Proving Temple's hypothesis for ¹Ag, ³Bu and ¹Bu in He₂H₂⁴⁺ (trans chain, R = 1.5 bohr)

Two electrons move in the continuum around fixed nuclei: H(1), He(1), He(2) and H(2) form a chain with bonds R, bond angles of 120° and a dihedral angle of 180°, where R = 1.5. In atomic units Ĥ = h₁ + h₂ + 1/r₁₂, with h = −∇²/2 − 1/r_H(1) − 2/r_He(1) − 2/r_He(2) − 1/r_H(2). Energies omit the nuclear repulsion, 2·2/1.5 + 4/1.5 + 2·2/2.598 + 1/3.969 ≈ 7.125. The point group is C2h, with H(1) at (1.50, 1.30, 0), He(1) at (0.75, 0, 0), He(2) at (−0.75, 0, 0) and H(2) at (−1.50, −1.30, 0). In each of the sectors ¹Ag (totally symmetric), ³Bu (transforming like x) and ¹Bu, the levels are E₀ ≤ E₁ ≤ …, with each multiplet counted once. How much repulsion must a bound on E₁ keep for Temple's inequality to bound E₀?

Bounds are rounded outwards (lower ones and ρ down, upper ones up). Gaps and widths come from the printed numbers, and the gaps are rounded up.

For a normalized ψ of K symmetrized correlated Gaussians, λ = ⟨Ĥ⟩ is an upper bound and r = (Ĥ − λ)ψ is the residual. If λ < ρ ≤ E₁, then (Ĥ − E₀)(Ĥ − ρ) ≥ 0, which gives Temple's E₀ ≥ λ − ‖r‖²/(ρ − λ). Even with half its kinetic energy, h is certified to stay above −7.2. So with T the electrons' kinetic energy and any s > 0, Ĥ + c ≥ (T + s)/2 for c = 14.4 + s/2. Dividing the product by Ĥ + c discounts the residual's short wavelengths, and gives the weighted bound E₀ ≥ λ − μ(ρ + c)/(ρ − λ) for a certified μ ≥ 2⟨r|(T + s)⁻¹|r⟩. Both norms are rounded up far enough to cover the rounding of λ.

The states of h below −0.9 are counted by the eigenvalues above 1 of its Birman–Schwinger kernel. Expanding that in 2024 Sturmians, with a bound on the rest, shows that eigenvalue number 28 is at most 0.983, so there are only 27: 9×ag + 9×bu + 5×au + 4×bg. Gaussian orbitals |i⟩ approximate those, and au + bu + 3×ag + bg more, marked °, allow for correlation. Bounds on their residuals prove h ≥ Σ eᵢ|i⟩⟨i| − 0.9(1 − P), where P projects on all 33. These are the main ones used below, with their radius about the centre of charge, their mean inverse distance from each kind of centre (which shows where they sit) and their e:

orbital | √⟨r²⟩ | ⟨1/r_H(1)⟩ | ⟨1/r_He(1)⟩ | e
1ag | 0.982 | 0.53 | 1.39 | −4.687
1bu | 1.20 | 0.56 | 1.39 | −3.897
2bu | 1.76 | 0.64 | 0.70 | −2.660
2ag | 2.12 | 0.80 | 0.61 | −2.479
1au | 1.7 | 0.45 | 0.69 | −2.428
3bu | 2.4 | 0.57 | 0.63 | −1.957
3ag | 2.0 | 0.46 | 0.67 | −1.941
4ag | 2.3 | 0.44 | 0.56 | −1.868
2bg | 2.5 | 0.37 | 0.46 | −1.525
4bu | 3.0 | 0.40 | 0.45 | −1.430
11ag° | 2.5 | 0.57 | 1.17 | −0.432

Without repulsion a configuration has its bare energy, the sum of its e. A state with an electron outside P is only known to lie above −4.687 − 0.9 = −5.587, a ceiling on every bound from these orbitals. Bazley's projection restores part of the repulsion: by Cauchy–Schwarz, 1/r₁₂ is at least the operator that is (Q r₁₂ Q)⁻¹ on a set Q of configurations and 0 elsewhere, so that replacement lowers every level. A bound is set either by an eigenvalue of the matrix inside Q or by something left outside. Q starts from the lowest two configurations. Each later step adds the lowest one outside if that holds the bound down, and otherwise the one that gains most at that step. The first few give a certificate: with their bare energies D on a diagonal and a rounded matrix M ≥ Q r₁₂ Q, completing squares in D + M⁻¹ − x leaves as many negative ones as there are eigenvalues below x. That is done with the exact M⁻¹ and shown rounded, without terms under 0.0005, and rounding M and x can leave it a little below the table's row for the same configurations. The conclusions use each table's last row, and not these short certificates. Each table also shows how far below λ the two bounds on E₀ fall with that ρ, rounded up.

¹Ag has 12·13/2 (ag⊗ag) + 10·11/2 (bu⊗bu) + 6·7/2 (au⊗au) + 5·6/2 (bg⊗bg) = 169 configurations. With K = 256 (61 s), λ = −8.4341766, ‖r‖² = 0.0765, s = 2, c = 15.4 and μ = 2.23×10⁻⁶.

added to Q | its bare energy | ρ set by | ρ | ρ − λ | Temple gap | weighted gap
nothing |  | (1bu)² | −7.794 | 0.6401766 | 0.120 | 0.0000265
(1ag)² | −4.687 − 4.687 = −9.374 | (1bu)² | −7.794 | 0.6401766 | 0.120 | 0.0000265
(1bu)² | −3.897 − 3.897 = −7.794 | 1ag 2ag | −7.166 | 1.2681766 | 0.0604 | 0.0000145
1ag 2ag | −4.687 − 2.479 = −7.166 | Q's matrix | −7.054 | 1.3801766 | 0.0555 | 0.0000135
1bu 3bu | −3.897 − 1.957 = −5.854 | Q's matrix | −7.032 | 1.4021766 | 0.0546 | 0.0000134
1ag 3ag | −4.687 − 1.941 = −6.628 | Q's matrix | −7.024 | 1.4101766 | 0.0543 | 0.0000133
1ag 11ag° | −4.687 − 0.432 = −5.119 | Q's matrix | −7.020 | 1.4141766 | 0.0541 | 0.0000133
all 169 |  | Q's matrix | −6.960 | 1.4741766 | 0.0519 | 0.0000128

Dropping the repulsion already gives ρ > λ. For the first three, with x = −7.055:

rows of M | rows of M⁻¹, to four decimals | diagonal of D + M⁻¹ − x
1.262  −0.373  −0.278 | 0.8725  0.2014  0.0933 | −1.4465
−0.373  1.518  0.211 | 0.2014  0.7144  −0.0442 | −0.0246
−0.278  0.211  2.144 | 0.0933  −0.0442  0.4829 | 0.3719

The quadratic form is about −1.447(v₁ − 0.139v₂ − 0.065v₃)² + 0.378(v₃ − 0.083v₂)² + 0.0009v₂². Outside Q nothing is below 1ag 3ag at −6.628, so E₁ ≥ −7.055, against the table's −7.054.

³Bu has 12·10 (ag⊗bu) + 6·5 (au⊗bg) = 150 configurations. With K = 256 (58 s), λ = −7.9621844, ‖r‖² = 0.0701, s = 2, c = 15.4 and μ = 2.44×10⁻⁶.

added to Q | its bare energy | ρ set by | ρ | ρ − λ | Temple gap | weighted gap
nothing |  | 1ag 2bu | −7.347 | 0.6151844 | 0.114 | 0.0000320
1ag 1bu | −4.687 − 3.897 = −8.584 | 1ag 2bu | −7.347 | 0.6151844 | 0.114 | 0.0000320
1ag 2bu | −4.687 − 2.660 = −7.347 | Q's matrix | −6.838 | 1.1241844 | 0.0624 | 0.0000186
1ag 4bu | −4.687 − 1.430 = −6.117 | Q's matrix | −6.830 | 1.1321844 | 0.0620 | 0.0000185
2bu 2ag | −2.660 − 2.479 = −5.139 | Q's matrix | −6.825 | 1.1371844 | 0.0617 | 0.0000184
1bu 2ag | −3.897 − 2.479 = −6.376 | Q's matrix | −6.822 | 1.1401844 | 0.0615 | 0.0000184
1bu 4ag | −3.897 − 1.868 = −5.765 | Q's matrix | −6.819 | 1.1431844 | 0.0614 | 0.0000184
all 150 |  | Q's matrix | −6.803 | 1.1591844 | 0.0605 | 0.0000181

Dropping the repulsion already gives ρ > λ. For the first three, with x = −6.83:

rows of M | rows of M⁻¹, to four decimals | diagonal of D + M⁻¹ − x
1.778  −0.108  −0.048 | 0.5648  0.0334  0.0133 | −1.1892
−0.108  1.973  −0.370 | 0.0334  0.5209  0.0653 | 0.0039
−0.048  −0.370  2.975 | 0.0133  0.0653  0.3445 | 1.0575

The quadratic form is about −1.189(v₁ − 0.028v₂ − 0.011v₃)² + 1.058(v₃ + 0.062v₂)² + 0.0008v₂². Outside Q nothing is below 1ag 3bu at −6.644, so E₁ ≥ −6.83.

¹Bu has 12·10 (ag⊗bu) + 6·5 (au⊗bg) = 150 configurations. With K = 256 (60 s), λ = −7.4069060, ‖r‖² = 0.0998, s = 2, c = 15.4 and μ = 6.22×10⁻⁶.

added to Q | its bare energy | ρ set by | ρ | ρ − λ | Temple gap | weighted gap
nothing |  | 1ag 2bu | −7.347 | 0.0599060 | 1.67 | 0.0008362
1ag 1bu | −4.687 − 3.897 = −8.584 | 1ag 2bu | −7.347 | 0.0599060 | 1.67 | 0.0008362
1ag 2bu | −4.687 − 2.660 = −7.347 | Q's matrix | −6.769 | 0.6379060 | 0.157 | 0.0000842
1ag 4bu | −4.687 − 1.430 = −6.117 | Q's matrix | −6.753 | 0.6539060 | 0.153 | 0.0000823
1bu 2ag | −3.897 − 2.479 = −6.376 | Q's matrix | −6.745 | 0.6619060 | 0.151 | 0.0000814
1bu 4ag | −3.897 − 1.868 = −5.765 | Q's matrix | −6.742 | 0.6649060 | 0.151 | 0.0000810
1au 2bg | −2.428 − 1.525 = −3.953 | Q's matrix | −6.741 | 0.6659060 | 0.150 | 0.0000809
all 150 |  | Q's matrix | −6.724 | 0.6829060 | 0.147 | 0.0000791

Dropping the repulsion already gives ρ > λ. For the first three, with x = −6.753:

rows of M | rows of M⁻¹, to four decimals | diagonal of D + M⁻¹ − x
1.033  −0.138  −0.046 | 0.9805  0.0836  0.0279 | −0.8505
−0.138  1.767  −0.443 | 0.0836  0.5952  0.0909 | 0.0012
−0.046  −0.443  2.944 | 0.0279  0.0909  0.3538 | 0.9898

The quadratic form is about 0.990(v₃ + 0.028v₁ + 0.092v₂)² − 0.851(v₁ − 0.095v₂)² + 0.0006v₂². Outside Q nothing is below 1ag 3bu at −6.644, so E₁ ≥ −6.753.

Below, E₀ is enclosed by λ and the smallest gap. Separate Ritz calculations bound E₁ from above. The width of E₀'s enclosure is given relative to the ionization energy (the ion's ground energy, from a separate trial function, less this level's upper bound: −4.685 + 8.434 = 3.749 for ¹Ag, −4.685 + 7.962 = 3.277 for ³Bu, −4.685 + 7.406 = 2.721 for ¹Bu).

sector | leading configurations of E₀ → E₁ (uncertified) | E₀ | width | E₁ | E₁ − E₀
¹Ag | (1ag)² (94%) → (1bu)² (89%) | [−8.4341894, −8.4341766] | 0.00034% | [−6.96, −6.870] | [1.474, 1.565]
³Bu | 1ag 1bu (99%) → 1ag 2bu (97%) | [−7.9622025, −7.9621844] | 0.00055% | [−6.803, −6.776] | [1.159, 1.187]
¹Bu | 1ag 1bu (93%) → 1ag 2bu (91%) | [−7.4069851, −7.4069060] | 0.0029% | [−6.724, −6.656] | [0.682, 0.751]

The second Ritz value of ψ's Gaussians, −6.764 in ³Bu, is above E₁ and would be a false ρ. The lowest triplet is ³Bu, as the same methods give ³Ag ≥ −6.682, ³Au ≥ −6.542 and ³Bg ≥ −6.001.